The vertical singlet–triplet gap of sulfuric acid, by partitioning

Sulfuric acid, H₂O₄S, has the SMILES OS(=O)(=O)O, whose order numbers its heavy atoms. The conformer taken has these (x, y, z) in Å and their images under (x, y) → (−x, −y): O1 (1.10, −0.57, −0.56), S2 (0, 0, 0.45), O3 (0.62, 1.10, 1.12), H on O1 (0.87, −1.50, −0.78). Ĥ is the Coulomb Hamiltonian of 32 electrons (18 more are frozen) in 17 orbitals: 6a² 5b² 7a² 6b² 8a² 7b² 9a² 8b² 10a² 9b² 11a² 10b² 12a² 11b² 13a² 12b² of Hartree–Fock (RHF) in cc-pVDZ, and the lowest of the 6 virtual combinations closest to the STO-3G space. Its rounded integrals define a finite-basis problem, not the continuum one. Energies are in mEh, with totals counted from E(RHF) = −698.059 Eh. The Fock levels are 6a −1574 (37% on S2), 5b −1436, 7a −1411, 6b −1396, 8a −929 (24% on S2), 7b −828, 9a −749, 8b −733, 10a −697, 9b −639, 11a −626, 10b −573, 12a −556, 11b −524, 13a −521, 12b −502 and 14a 319 (40% on S2). Percentages are uncertified weights of orbitals on atoms and, below, of vectors in excitations i → a of the RHF determinant (only the largest are listed). The active orbitals are then relaxed to minimize the mean energy of the two states below (CASSCF), and keep their names.

Bound G = E(triplet) − E(singlet) between the lowest states of each spin in these orbitals (labels in C₂), from growing sets of perturbatively selected configurations. Bounds are rounded outwards. Widths are taken from the printed bounds; other table entries, intermediate steps and diagnostics use unrounded values.

As an exception, the bounds on G come from the printed bounds on the two energies. The Ritz bound U is rounded up.

Each set starts from the heaviest configuration in its spin's lowest state, as found by an untimed diagonalization. The kept configurations give a Ritz bound U, with residual r. Replacing Ĥ's block among the others by anything smaller gives a lower bound, as a small Schur complement. Two choices are a flat floor q, and a scaled diagonal U + κ(D − U), with D each configuration's mean energy. The best q and κ are found from that whole block, and proved by Cholesky factorizations. For small r, the scaled bound is usually about U − e₂/κ, where e₂ = Σr²/(D − U) is the second-order correction.

The singlet (81 ¹A states) starts from RHF's occupations. Its largest second-order terms are 2.36 (10b² → 14a²), 1.16 (8a² → 14a²) and 1.12 (5b 10b → 14a²). With a residual norm of 139.32 and q = 463, the flat bound is 235.37 − √(227.63² + 139.32²) ≈ −31.6.
kept | ms | U | ‖r‖ | q | flat bound | e₂ | κ | scaled bound | state that limits κ
1 | 5 | 7.8 | 139 | 463 | −31.6 | 11.9 | 0.69 | −9.3 | 12% 11a² → 14a²
3 | 3 | 4.4 | 118 | 466 | −24.5 | 7.89 | 0.69 | −7.1 | 11% 8b 11b → 14a²
6 | 3 | 2.1 | 99.8 | 466 | −18.9 | 5.55 | 0.69 | −6.0 | 11% 11a² → 14a²
12 | 3 | 0.5 | 81.6 | 484 | −13.6 | 3.83 | 0.69 | −5.2 | 12% 11a² → 14a²
22 | 3 | −1.2 | 60.4 | 487 | −8.9 | 1.98 | 0.71 | −4.1 | 13% 9b 11b → 14a²
36 | 3 | −2.4 | 38.5 | 923 | −4.1 | 0.862 | 0.75 | −3.6 | 20% 8b 12b → 14a²
With 22 kept, the scaled bound is 0.77 under the uncertified −3.335, and the flat one 5.6. Plain U − e₂ is no bound: with 22 kept it gives −3.18, above that −3.335.

The triplet (72 ³B states) starts from 10b → 14a. Left outside is a state that is 78% 11b → 14a, too low for a useful κ. With a residual norm of 119.57 and q = 412, the flat bound is 414.89 − √(2.89² + 119.57²) ≈ 295.2.
kept | ms | U | ‖r‖ | q | flat bound | e₂ | κ | scaled bound | state that limits κ
1 | 3 | 417.8 | 120 | 412 | 295.2 | – | – | – | 78% 11b → 14a
3 | 2 | 395.8 | 117 | 541 | 329.9 | 18.8 | 0.60 | 366.2 | 19% 11a 11b → 14a²
6 | 3 | 385.4 | 87.0 | 620 | 355.9 | 7.90 | 0.61 | 372.0 | 12% 11a 11b → 14a²
11 | 2 | 381.7 | 62.0 | 680 | 368.6 | 3.96 | 0.61 | 374.9 | 9.9% 12a 11b → 14a²
20 | 2 | 379.0 | 38.3 | 858 | 375.7 | 1.24 | 0.66 | 377.0 | 13% 9b 13a → 14a²
32 | 2 | 377.96 | 19.3 | 949 | 377.26 | 0.303 | 0.74 | 377.52 | 26% 12a 11b → 14a²
With 20 kept, the scaled bound is 0.65 under the uncertified 377.654, and the flat one 2.0. Ignoring the signs outside the kept 20, as Gershgorin's discs do, would cut κ from 0.66 to 0.24.

Factorizations show that no other symmetry of either spin in this space falls below its bound. Row by row, with the better lower bound, G lies in [287.4, 427.1], [361.8, 402.9], [369.9, 391.4], [374.4, 386.9], [378.2, 383.1] and [379.92, 381.56]. The last is [10.338, 10.383] eV, with a width of 0.43% of the uncertified |G| = 381.0 mEh. In this space the singlet is lower, as row 1 is the first to show.